Certified correlations of the spin-(3/2, ½, ½) Heisenberg chain with pendant triangles

Each cell n ∈ ℤ has spins aₙ, bₙ and cₙ of lengths 3/2, ½ and ½ (ħ = 1), and

H = Σₙ [aₙ·aₙ₊₁ − aₙ·bₙ − aₙ·cₙ + 0.75 bₙ·cₙ].

Bound the mean of O = cₙ·aₙ₊₁, averaged over n, in every ground state, and then other correlations.

Bounds, including those on probabilities, are rounded outwards (lower ones down, upper ones up). Widths and probabilities come from the printed bounds.

The spectrum of O runs from −1.25 to 0.75. A matrix-product state of bond dimension χ = 48 has energy at most U = −3.9821 per cell. A ground state of H is a trial state for H + tΣₙO, so if that operator's energy is at least L(t), then t⟨O⟩ ≥ L(t) − U.

For t = −2, that operator is the sum of the translates of

K = a₁·a₂ − a₁·b₁ − a₁·c₁ + 0.75 b₁·c₁ − 2 c₁·a₂.

For total spin 0, with a₁ + b₁ of length 1 or 2, the matrix is [[−3/32, 11√15/32], [11√15/32, −153/32]]. The lowest sectors of K begin at −(39 + 2√465)/16 ≈ −5.133 for total spin 0, −4.776 for 1 and −4.077 for 2. So ⟨O⟩ ≤ (−5.133 + 3.9821)/(−2) ≤ 0.576.

Averaged over translations, any state's density matrix on the consecutive sites a₁, b₁, c₁, a₂, b₂, c₂, a₃, b₃, c₃ (written a₁…c₃) has equal marginals on its first and last six spins. Minimizing the energy over all such matrices, at round values of t picked with hindsight from the optimization below, gives:

t | L(t) | ⟨O⟩
−1 | −3.957 | ≤ −0.025
−0.5 | −3.730 | ≤ −0.504
−0.2 | −3.9166 | ≤ −0.327
0.5 | −4.522 | ≥ −1.080
1 | −5.021 | ≥ −1.039
2 | −6.109 | ≥ −1.064

With t optimized for each side (in places only coarsely), and shown rounded, the interval closes as follows. Each row rests on separate certificates, which are not printed. At infinite t, H drops out, which leaves a bound on O alone, such as an end of its spectrum. Widths are fractions of the operator's spectral range.

best cluster tried of each length, by L(0) | L(0) | best t found (lower, upper) | ⟨O⟩ | width | time
a₁…a₂ | −4.616 | ∞, −1.43 | −1.25 to 0.571 | 91% | 0.3 s
a₁…b₂ | −4.616 | ∞, −1.55 | −1.25 to 0.533 | 89% | 0.1 s
a₁…c₂ | −4.616 | 51, −1.55 | −1.25 to 0.533 | 89% | 0.3 s
a₁…a₃ | −4.176 | 1.805, −0.532 | −1.121 to −0.323 | 40% | 0.6 s
a₁…b₃ | −4.123 | 1.32, −0.53 | −1.067 to −0.420 | 32% | 1 s
a₁…c₃ | −4.075 | 1.015, −0.454 | −1.038 to −0.516 | 26% | 5 s

Without any U, a₁…c₃ allows −1.25 to 0.75; with U = −3.562 (χ = 1), −1.220 to 0.300; with U = −3.9 (χ = 2), −1.102 to −0.343; with U = −3.949 (χ = 4), −1.068 to −0.445; with U = −3.9725 (χ = 8), −1.048 to −0.495.

The same method bounds other means. The last two columns, from the density matrix that gives L(0) and from the trial state, are uncertified.

operator | spectral range | proved on a₁…c₃ | width | at L(0) | trial state
aₙ·aₙ₊₁ | 6 | −2.897 to −2.669 | 3.8% | −2.806 | −2.718
aₙ·bₙ | 2 | 0.540 to 0.75 | 11% | 0.728 | 0.726
bₙ·cₙ | 1 | 0.070 to 0.25 | 18% | 0.250 | 0.250
cₙ·aₙ₊₁ | 2 | −1.038 to −0.516 | 26% | −0.825 | −0.789
cₙ·bₙ₊₁ | 1 | −0.565 to −0.050 | 52% | −0.327 | −0.294
cₙ·aₙ₊₂ | 2 | 0.412 to 0.75 | 17% | 0.728 | 0.684
cₙ·bₙ₊₂ | 1 | 0.045 to 0.25 | 21% | 0.250 | 0.241
aₙ·aₙ₊₂ | 6 | 1.785 to 2.25 | 7.8% | 2.250 | 2.014
aₙ·bₙ₊₂ | 2 | 0.412 to 0.75 | 17% | 0.728 | 0.684

These averages over n have consequences. The spins aₙ and aₙ₊₁ are entangled for at least some n, as −2.669 < −2.25, the limit for separable states. The spins aₙ and bₙ add up to 1 with mean probability 0.0 to 10.5%. The term 0.75 bₙ·cₙ has a positive mean energy, at least 0.052.